Cutting a 12-site piece of the triangular lattice into fragments: lower bounds in the Hubbard model

The sites, with one orbital each, lie on a triangular grid:

             1
   2       3   4
 5   6   7       8   9
  10      11  12

The 15 nearest-neighbour bonds are 3–4, 5–6–7, 8–9, 11–12, 1–3, 1–4, 2–5, 2–6, 3–7, 4–8, 5–10, 6–10, 7–11 and 8–12. The Hamiltonian is H = −t Σ hᵢⱼ + Σ εᵢnᵢ + U Σ nᵢ↑nᵢ↓, where hᵢⱼ = Σσ (c†ᵢσ cⱼσ + h.c.) hops along a bond. Here t = 1 and U = 12, so energies are in units of t. The site energy εᵢ is 3 on sites 2 and 10, and 0 elsewhere.

We bound E₀, the lowest energy of this finite lattice model with eight electrons, using interacting pieces of at most five sites.

Bounds are rounded outwards (lower ones down, upper ones up, after a tiny safety margin that can shift even round values). Gaps and percentages come from the printed numbers.

From above, the best determinant found, with Sᶻ = 1, gives −5.483 and a Lanczos vector of spin 0 over 245,025 determinants gives E₀ ≤ −7.727, with a hopping energy of −10.7. For a lower bound, put xᵢ = nᵢ − 1 and qᵢ = xᵢ²/2. Since Σxᵢ = −4, the on-site terms equal 12Σqᵢ + 3x₂ + 3x₁₀ − 18, and any multiple μ(Σxᵢ + 4) can be subtracted. If H is cut into pieces, E₀ is at least the sum of their lowest eigenvalues, each taken over all electron numbers N and spins S (Anderson's bound).

Start with the bonds. Each term is shared equally among those of the 15 pieces that contain it. Here μ = −5.4, which leaves a constant of 3.6. Like pieces share a row.

piece | how many | N, S | energy ≥
−h₁₃ + 6q₁ + 4q₃ + 2.7x₁ + 1.8x₃ | 4 | 1, 1/2 | −0.752
−h₂₅ + 6q₂ + 4q₅ + 4.2x₂ + 1.8x₅ | 2 | 1, 1/2 | −1.721
−h₂₆ + 6q₂ + 3q₆ + 4.2x₂ + 1.35x₆ | 2 | 1, 1/2 | −1.732
−h₃₄ + 4(q₃ + q₄) + 1.8(x₃ + x₄) | 3 | 2, 0 | −0.829
−h₅₆ + 4q₅ + 3q₆ + 1.8x₅ + 1.35x₆ | 2 | 2, 0 | −0.916
−h₈₉ + 4q₈ + 12q₉ + 1.8x₈ + 5.4x₉ | 1 | 1, 1/2 | −0.620
−h₁₁,₁₂ + 6(q₁₁ + q₁₂) + 2.7(x₁₁ + x₁₂) | 1 | 1, 1/2 | −0.701

So E₀ ≥ 3.6 − 4×0.752 − 2×1.721 − 2×1.732 − 3×0.829 − 2×0.916 − 0.620 − 0.701 = −11.954. The pieces' ground states disagree: ⟨q₈⟩ is 0.073 in {4, 8} but 0.299 in {8, 9} (the symmetry-averaged trial state has 0.142). Moving a little of a term to the piece where it contributes the higher energy raises the sum.

The next table tunes the shares, then adds a free-electron piece that spans the whole graph (its minimum is −Σ|one-electron levels|), and then lets overlapping pieces trade terms Sᵢ·Sⱼ, xᵢxⱼ and longer hops that cancel in the sum. Each entry has its own tuned μ. A piece that lies inside a larger one is dropped.

pieces | how many | sites in each | equal | tuned | free piece | trades | gap/hopping energy | seconds
bonds | 15 | 2 | −11.90 | −11.39 | −10.95 | −10.95 | 30% | 1.2
stars (a site and its neighbours) | 7 | 3–5 | −9.40 | −8.49 | −8.49 | −8.44 | 6.7% | 2.5
connected triples | 20 | 3 | −10.86 | −9.96 | −9.93 | −9.34 | 15% | 6.2
connected sets of four | 28 | 4 | −10.21 | −8.63 | −8.63 | −8.52 | 7.4% | 23

For the stars, the three steps remove 54%, 0% and 3% of the equal shares' gap.

Here is a whole certificate on the stars, with the shares from the column “tuned” rounded. Here μ = −4.65, which leaves a constant of 0.6. A piece's slack is its mean in the trial state less its bound.

piece | copies | N, S | energy ≥ | slack
−0.8h₁₃ − 0.2h₁₄ − 0.55h₃₄ − 0.9h₃₇ + 5.75q₁ + 9.85q₃ + 2.15q₄ + 2.9q₇ + 2.15x₁ + 3.8x₃ + 0.85x₄ + 1.25x₇ | 1 | 3, 1/2 | −1.074 | 0.189
−0.2h₁₃ − 0.8h₁₄ − 0.45h₃₄ − 0.6h₄₈ + 6.25q₁ + 1.8q₃ + 9.1q₄ + 1.2q₈ + 2.5x₁ + 0.7x₃ + 3.65x₄ + 0.65x₈ | 1 | 2, 0 | −0.965 | 0.136
−(h₂₅ + h₂₆ + h₅₆ + h₅,₁₀ + h₆,₁₀) − 0.95h₆₇ + 12(q₂ + q₅ + q₆ + q₁₀) + 2.9q₇ + 7.65(x₂ + x₁₀) + 4.65(x₅ + x₆) + 1.3x₇ | 1 | 3, 1/2 | −5.549 | 0.073
−0.1h₃₇ − 0.05h₆₇ − 0.15h₇,₁₁ + 0.35q₃ + 1.5q₇ + 0.75q₁₁ + 0.15x₃ + 0.55x₇ + 0.3x₁₁ | 1 | 4, 0 | −0.141 | 0.059
−0.4h₄₈ − h₈₉ − 0.95h₈,₁₂ + 0.75q₄ + 10.55q₈ + 12q₉ + 5.65q₁₂ + 0.15x₄ + 3.9x₈ + 4.65x₉ + 2.25x₁₂ | 1 | 3, 1/2 | −0.721 | 0.174
−0.85h₇,₁₁ − 0.95h₁₁,₁₂ + 4.7q₇ + 11q₁₁ + 5.7q₁₂ + 1.55x₇ + 4.25x₁₁ + 2.15x₁₂ | 1 | 3, 1/2 | −0.627 | 0.147
−0.05(h₈,₁₂ + h₁₁,₁₂) + 0.25(q₈ + q₁₁) + 0.65q₁₂ + 0.1(x₈ + x₁₁) + 0.25x₁₂ | 1 | 2, 0 | −0.046 | 0.019

So E₀ ≥ 0.6 − 1.074 − 0.965 − 5.549 − 0.141 − 0.721 − 0.627 − 0.046 = −8.523. The slacks add up to 0.797, which is this certificate's gap up to rounding, and 24% of that lies in the piece on {1, 3, 4, 7}. The best entry in the table of all the cuts gives −8.44 ≤ E₀ ≤ −7.727.